The monomer–dimer gas on a three-dimensional net with coordination 2, 3, 4 and 5

The infinite net has sites A to E in each cell (r₁,r₂,r₃). The bonds are A–C(0,−1,0), A–D, A–D(0,0,−1), A–E(0,−1,−1), B–E, B–E(0,0,−1), C–D, C–E(1,0,0), D–E and their translates, where a bare letter means cell 0. Dimers cover bonds, no two sharing a site, with activity z = 2. Bound the pressure p = lim (ln Z)/N per site.

Bounds are rounded outwards (lower ones down, upper ones up), and the gaps between them come from the printed numbers.

By Heilmann–Lieb the matching polynomial's roots are real, with squares x ≤ 4(5 − 1) = 16. So p is the mean of g(x) = ½ ln(1 + 2x), whose derivatives alternate in sign. By Godsil, ⟨xᵏ⟩ counts closed walks of length 2k on the tree of self-avoiding paths.

From A or D, the paths of 1, 2, … steps number 4, 12, 32, 86, 238, and the closed walks of 2, 4, … steps 4, 4² + 2 + 2×3 + 4 = 28, 4³ + 2×4×12 + 2² + 2×3² + 4² + 32 = 230, then 2038 and 18888.
From B, the paths of 1, 2, … steps number 2, 8, 18, 52, 158, and the closed walks of 2, 4, … steps 2, 2² + 2×4 = 12, 2³ + 2×2×8 + 2×4² + 18 = 90, then 746 and 6570.
From C, the paths of 1, 2, … steps number 3, 10, 28, 74, 204, and the closed walks of 2, 4, … steps 3, 3² + 2×3 + 4 = 19, 3³ + 2×3×10 + 2×3² + 4² + 28 = 149, then 1287 and 11745.
From E, the paths of 1, 2, … steps number 5, 10, 30, 88, 230, and the closed walks of 2, 4, … steps 5, 5² + 2×3 + 2×1 + 2 = 35, 5³ + 2×5×10 + 2×3² + 2×1² + 2² + 30 = 279, then 2397 and 21647.
With five rings of 6 bonds per cell, the mean first departs from that on the tree of all non-reversing paths at k = 6: 734882/5 − 12×5/5 = 734822/5.

For k = 0, 1, …, the moments mₖ = ⟨xᵏ⟩ begin 1, 18/5, 122/5, 978/5, 8506/5, 77738/5, 734822/5, 7118178/5. The means of (16 − x)xᵏ begin 62/5, 166/5, 974/5, 7142/5, 58358/5, 508986/5.

A Gauss, Radau or Lobatto rule replaces the spectrum by a few weighted nodes with the same moments up to order K, fixing none, one or both ends of x's range as nodes. The others are the roots of a polynomial that is orthogonal under the weight which vanishes at those ends. The rule integrates a Hermite interpolant of g, whose remainder has one sign, so rules with a node at 0 give lower bounds and the others upper bounds.
K = 1: Lobatto gives (31/40) g(0) + (9/40) g(16), so p ≥ 0.393.
   Gauss gives g(18/5), so p ≤ 1.053.
K = 2: Radau gives (143/305) g(0) + (162/305) g(61/9), so p ≥ 0.711.
   Radau gives 0.9308 g(83/31) + (143/2065) g(16) ≈ 0.861 + 0.121, so p ≤ 0.982.
K = 3: Lobatto gives 0.4214 g(0) + 0.5584 g(487/83) + (17/841) g(16) ≈ 0 + 0.710 + 0.035, so p ≥ 0.745.
   Gauss, from the roots of 143x² − 1347x + 1360, gives 0.6559 g(1.150) + 0.3441 g(8.270) ≈ 0.392 + 0.493, so p ≤ 0.885.
K = 4: Radau, from the roots of 85x² − 1056x + 2539, gives 0.3196 g(0) + 0.4463 g(3.260) + 0.2341 g(9.164) ≈ 0 + 0.4502 + 0.3466, so p ≥ 0.796.
   Radau, from the roots of 1026x² − 8785x + 7403, gives 0.6100 g(0.9475) + 0.3837 g(7.615) + 0.006266 g(16) ≈ 0.324 + 0.535 + 0.011, so p ≤ 0.870.
K = 5: Lobatto, from the roots of 14806x² − 170695x + 364533, gives 0.2979 g(0) + 0.4297 g(2.831) + 0.2705 g(8.698) + 0.001906 g(16) ≈ 0 + 0.407 + 0.394 + 0.003, so p ≥ 0.804.
   Gauss, from the roots of 8114x³ − 123629x² + 457367x − 217072, gives 0.4895 g(0.5548) + 0.3433 g(4.961) + 0.1672 g(9.721) ≈ 0.1827 + 0.4104 + 0.2523, so p ≤ 0.846.
K = 6: Radau, from the roots of 27134x³ − 491319x² + 2497169x − 3052580, gives 0.2436 g(0) + 0.3580 g(1.791) + 0.2745 g(6.222) + 0.1239 g(10.09) ≈ 0 + 0.272 + 0.357 + 0.189, so p ≥ 0.818.
   Radau, from the roots of 271460x³ − 3901052x² + 13288975x − 5566331, gives 0.4644 g(0.4858) + 0.3388 g(4.495) + 0.1962 g(9.390) + 0.0005804 g(16) ≈ 0.158 + 0.390 + 0.293 + 0.001, so p ≤ 0.842.

Gaps are relative to the last row's midpoint, p ≈ 0.828, and some odd K are skipped.
K | p ≥ | p ≤ | gap/p
6 | 0.818 | 0.842 | 2.9%
7 | 0.820 | 0.834 | 1.7%
8 | 0.8245 | 0.8325 | 0.97%
10 | 0.8266 | 0.8295 | 0.35%
12 | 0.8273 | 0.8285 | 0.14%
14 | 0.82764 | 0.82804 | 0.048%
15 | 0.82768 | 0.82792 | 0.029%
These rules and 15 exact moments took 1 s. The Mayer series begins 18/5 − 122/5 + 1304/5 − 17012/5 ≈ −3162, with growing terms. At K = 8, knowing only x ≤ 32 gives p ≤ 0.8332, and having no ceiling p ≤ 0.8338, which multiply the gap by 1.1 and 1.2.

The covered share of the sites is ρ = ⟨zx/(1 + zx)⟩. Its derivatives in x alternate too, and the rules without the top node are Padé approximants. These are the first few.
ρ ≤ 18z/(5 + 18z) ≤ 0.8781
ρ ≥ 162z/(45 + 305z) ≥ 0.4946
ρ ≤ (2574z + 6800z²)/(715 + 6735z + 6800z²) ≤ 0.7817
ρ ≥ (1530z + 8638z²)/(425 + 5280z + 12695z²) ≥ 0.6089
ρ ≤ (146052z + 1235414z² + 1085360z³)/(40570 + 618145z + 2286835z² + 1085360z³) ≤ 0.7284
K = 15 gives 0.6810 ≤ ρ ≤ 0.6827. The Bethe approximation, which ignores rings, gives p ≈ 0.82770, and that is not excluded by the bounds.